Energy bounds for the spin-½ transverse-field Ising chain with correlated random bonds

An infinite chain has spins Sₙ of length ½ (ħ = 1). A bond of type A adds −SˣₙSˣₙ₊₁ to H, and one of type B adds −0.75 SˣₙSˣₙ₊₁. Each site adds −0.5 Sᶻₙ. The letters form a Markov chain: A follows A with probability 1/3, and follows B with probability 1. Bound the ground-state energy per site, e.

Bounds are rounded outwards (lower ones down, upper ones up). Gaps and percentages come from the printed numbers.

A and B have frequencies 3/5 and 2/5. Share each term equally among the windows of three spins that hold it. H is the sum of the windows' operators, so e is at least the mean of their lowest levels.

bonds | frequency | operator | lowest level
AA | 1/5 | −0.5 Sˣ₁Sˣ₂ − 0.5 Sˣ₂Sˣ₃ − (1/6) Sᶻ₁ − (1/6) Sᶻ₂ − (1/6) Sᶻ₃ | −0.3395
AB | 2/5 | −0.5 Sˣ₁Sˣ₂ − 0.375 Sˣ₂Sˣ₃ − (1/6) Sᶻ₁ − (1/6) Sᶻ₂ − (1/6) Sᶻ₃ | −0.3203
BA | 2/5 | −0.375 Sˣ₁Sˣ₂ − 0.5 Sˣ₂Sˣ₃ − (1/6) Sᶻ₁ − (1/6) Sᶻ₂ − (1/6) Sᶻ₃ | −0.3203

So e ≥ −0.3242.

On four spins equal shares give −0.3189. Shares may depend on the word, if they still add up along the chain. These optimized and rounded ones do better:

bonds | frequency | operator | lowest level
AAA | 1/15 | −0.26 Sˣ₁Sˣ₂ − 0.48 Sˣ₂Sˣ₃ − 0.26 Sˣ₃Sˣ₄ − 0.04 Sᶻ₁ − 0.2 Sᶻ₂ − 0.22 Sᶻ₃ − 0.04 Sᶻ₄ | −0.32671
AAB | 2/15 | −0.26 Sˣ₁Sˣ₂ − 0.5 Sˣ₂Sˣ₃ − 0.19 Sˣ₃Sˣ₄ − 0.04 Sᶻ₁ − 0.2 Sᶻ₂ − 0.24 Sᶻ₃ − 0.02 Sᶻ₄ | −0.31923
ABA | 2/5 | −0.24 Sˣ₁Sˣ₂ − 0.36 Sˣ₂Sˣ₃ − 0.24 Sˣ₃Sˣ₄ − 0.04 Sᶻ₁ − 0.2 Sᶻ₂ − 0.2 Sᶻ₃ − 0.04 Sᶻ₄ | −0.29549
BAA | 2/15 | −0.2 Sˣ₁Sˣ₂ − 0.5 Sˣ₂Sˣ₃ − 0.26 Sˣ₃Sˣ₄ − 0.02 Sᶻ₁ − 0.24 Sᶻ₂ − 0.22 Sᶻ₃ − 0.04 Sᶻ₄ | −0.32738
BAB | 4/15 | −0.2 Sˣ₁Sˣ₂ − 0.52 Sˣ₂Sˣ₃ − 0.19 Sˣ₃Sˣ₄ − 0.02 Sᶻ₁ − 0.24 Sᶻ₂ − 0.24 Sᶻ₃ − 0.02 Sᶻ₄ | −0.32026

So e ≥ −0.3116.

From above, cut the chain into blocks in symmetrized ground states, so that cut bonds average to zero. For example, open blocks have ground energies −0.559 for A, −0.534 for B, −1.190 for AAA, −1.162 for AAB, −1.160 for ABA and −1.134 for BAB. Cuts chosen from left to right, each after seeing the bonds of the longest allowed block and the next bond, give e ≤ −0.276 for blocks of up to 2 spins, −0.290 for 4, −0.295 for 6, −0.2979 for 8 and −0.2993 for 10.

In the optimized lower bounds below, each window may pass to the next any operator on their common spins, which can beat the shares printed above. A gap is the distance to −0.2993, as a fraction of |e| ≈ 0.2993.

spins | words | equal shares | gap | optimized | gap | time
3 | 3 | −0.3242 | 8.3% | −0.318 | 6.2% | 0.09 s
4 | 5 | −0.3189 | 6.5% | −0.3115 | 4.1% | 0.2 s
5 | 8 | −0.316 | 5.6% | −0.3087 | 3.1% | 0.5 s
6 | 13 | −0.314 | 4.9% | −0.3073 | 2.7% | 5 s

Hence −0.3073 ≤ e ≤ −0.2993. The lower bound comes from the optimized windows of six spins in this table, by a separate certificate that is not printed. As an uncertified estimate, a matrix-product state on a typical sample of 1500 bonds has −0.305 per site, which suggests that roughly 71% of this gap is the upper bound's.